Closed walks for free fermions on a graph of six sites and eight bonds

Each site has one fermion mode, and the number of particles is free. Enclose the lowest eigenvalue E₀ of
  (a) H = (−3c₁†c₂ − 3c₁†c₃ − 2c₂†c₃ − 3c₂†c₄ − 3c₃†c₄ − 3c₄†c₅ − 3c₄†c₆ − c₅†c₆ + h.c.) + 2c₁†c₁ + 2c₂†c₂ + 2c₃†c₃ + 2c₅†c₅ + 2c₆†c₆
  (b) H = (−c₁†c₂ − c₁†c₃ − c₂†c₃ − c₂†c₄ − c₃†c₄ − c₄†c₅ − c₄†c₆ − c₅†c₆ + h.c.)
  (c) H = (−c₁†c₂ − c₁†c₃ + c₂†c₃ − c₂†c₄ − c₃†c₄ − c₄†c₅ − c₄†c₆ − c₅†c₆ + h.c.)

Bounds, including intermediate ones, are rounded outwards (lower ones down, upper ones up). Percentages come from the rounded numbers as printed.

(a) Let T be the one-particle matrix. Filling its negative levels gives E₀ = (tr T − S)/2, with S = tr |T|. S is bounded through the traces of powers of T, which are sums over closed walks. Here tr T = 10. Applied to each site's unit vector, T, T² and T³ give
  site 1: (2, −3, −3, 0, 0, 0), (22, −6, −6, 18, 0, 0), (80, −120, −120, 36, −54, −54)
  site 2 (and 3, in another order): (−3, 2, −2, −3, 0, 0), (−6, 26, 10, 0, 9, 9), (−120, 50, −14, −162, 9, 9)
  site 4: (0, −3, −3, 0, −3, −3), (18, 0, 0, 36, −3, −3), (36, −162, −162, 18, −111, −111)
  site 5 (and 6): (0, 0, 0, −3, 2, −1), (0, 9, 9, −3, 14, 5), (−54, 9, 9, −111, 32, 5)
Their squared norms add up to tr T² = 22 + 2·26 + 36 + 2·14 = 138, tr T⁴ = 880 + 2·974 + 1638 + 2·392 = 5250 and tr T⁶ = 42328 + 2·43502 + 78750 + 2·16448 = 240978. By Hölder's inequality, √((tr T²)³/tr T⁴) ≤ S ≤ √(n tr T²) for n sites. That is √(138³/5250) ≤ S ≤ √(6·138), or 22.3737 ≤ S ≤ 28.7750.

By the rows' sums of absolute values, every level has a size x between 0 and 12. Sum over the levels a polynomial that is nonnegative there, and whose only odd power is x:
  (2x − 9)²(12 − x)(x + 21) = −4x⁴ + 1251x² − 9801x + 20412, so S ≤ (−4·5250 + 1251·138 + 20412·6)/9801 ≤ 27.9676
  (x² − 10x + 21)²(x² + 20x + 121) = x⁶ − 137x⁴ + 9223x² − 42000x + 53361, so S ≤ (240978 − 137·5250 + 9223·138 + 53361·6)/42000 ≤ 26.5398
  x(x − 6)²(12 − x)(x² + 24x + 162) = −x⁶ + 234x⁴ − 18792x² + 69984x, so S ≥ (240978 − 234·5250 + 18792·138)/69984 ≥ 22.9448
Finally, E₀ = (10 − S)/2.

Hence −8.2699 ≤ E₀ ≤ −6.4724, a gap of 16% of the upper bound's depth below the spectrum's mean (at 5). Numerically (uncertified) E₀ ≈ −8.1069, so the upper bound has 91% of the slack.

(b) Here tr T = 0. Applied to each site's unit vector, T, T² and T³ give
  site 1: (0, −1, −1, 0, 0, 0), (2, 1, 1, 2, 0, 0), (−2, −5, −5, −2, −2, −2)
  site 2 (and 3): (−1, 0, −1, −1, 0, 0), (1, 3, 2, 1, 1, 1), (−5, −4, −5, −7, −2, −2)
  site 4: (0, −1, −1, 0, −1, −1), (2, 1, 1, 4, 1, 1), (−2, −7, −7, −4, −5, −5)
  site 5 (and 6): (0, 0, 0, −1, 0, −1), (0, 1, 1, 1, 2, 1), (−2, −2, −2, −5, −2, −3)
So tr T² = 2 + 2·3 + 4 + 2·2 = 16, tr T⁴ = 10 + 2·17 + 24 + 2·8 = 84 and tr T⁶ = 66 + 2·123 + 168 + 2·50 = 580. By Hölder's inequality, √(16³/84) ≤ S ≤ √(6·16), or 6.9829 ≤ S ≤ 9.7980.

Now x ≤ 4:
  (2x − 3)²(4 − x)(x + 7) = −4x⁴ + 139x² − 363x + 252, so S ≤ (−4·84 + 139·16 + 252·6)/363 = 3400/363 ≤ 9.3664
  (2x² − 8x + 7)²(2x² + 16x + 39) = 8x⁶ − 172x⁴ + 1894x² − 3584x + 1911, so S ≤ (8·580 − 172·84 + 1894·16 + 1911·6)/3584 = 2283/256 ≤ 8.9180
  x(x − 2)²(4 − x)(x² + 8x + 18) = −x⁶ + 26x⁴ − 232x² + 288x, so S ≥ (580 − 26·84 + 232·16)/288 = 527/72 ≥ 7.3194
Finally, E₀ = −S/2.

Hence −4.4590 ≤ E₀ ≤ −3.6597, a gap of 22% of the upper bound's depth below the spectrum's mean (at 0). Numerically E₀ ≈ −4.3492, so the upper bound has 86% of the slack.

(c) Here tr T = 0. Applied to each site's unit vector, T, T² and T³ give
  site 1: (0, −1, −1, 0, 0, 0), (2, −1, −1, 2, 0, 0), (2, −5, −5, 2, −2, −2)
  site 2 (and 3): (−1, 0, 1, −1, 0, 0), (−1, 3, 2, −1, 1, 1), (−5, 4, 5, −7, 0, 0)
  site 4: (0, −1, −1, 0, −1, −1), (2, −1, −1, 4, 1, 1), (2, −7, −7, 0, −5, −5)
  site 5 (and 6): (0, 0, 0, −1, 0, −1), (0, 1, 1, 1, 2, 1), (−2, 0, 0, −5, −2, −3)
So tr T² = 2 + 2·3 + 4 + 2·2 = 16, tr T⁴ = 10 + 2·17 + 24 + 2·8 = 84 and tr T⁶ = 66 + 2·115 + 152 + 2·42 = 532. By Hölder's inequality, √(16³/84) ≤ S ≤ √(6·16), or 6.9829 ≤ S ≤ 9.7980.

Now x ≤ 4:
  (2x − 3)²(4 − x)(x + 7) = −4x⁴ + 139x² − 363x + 252, so S ≤ (−4·84 + 139·16 + 252·6)/363 = 3400/363 ≤ 9.3664
  (2x² − 7x + 5)²(4x² + 28x + 59) = 16x⁶ − 272x⁴ + 2211x² − 3430x + 1475, so S ≤ (16·532 − 272·84 + 2211·16 + 1475·6)/3430 = 61/7 ≤ 8.7143
  x(x − 2)²(4 − x)(x² + 8x + 18) = −x⁶ + 26x⁴ − 232x² + 288x, so S ≥ (532 − 26·84 + 232·16)/288 = 515/72 ≥ 7.1527
Finally, E₀ = −S/2.

Hence −4.3572 ≤ E₀ ≤ −3.5763, a gap of 22% of the upper bound's depth below the spectrum's mean (at 0). Numerically E₀ ≈ −4.3234, so the upper bound has 96% of the slack.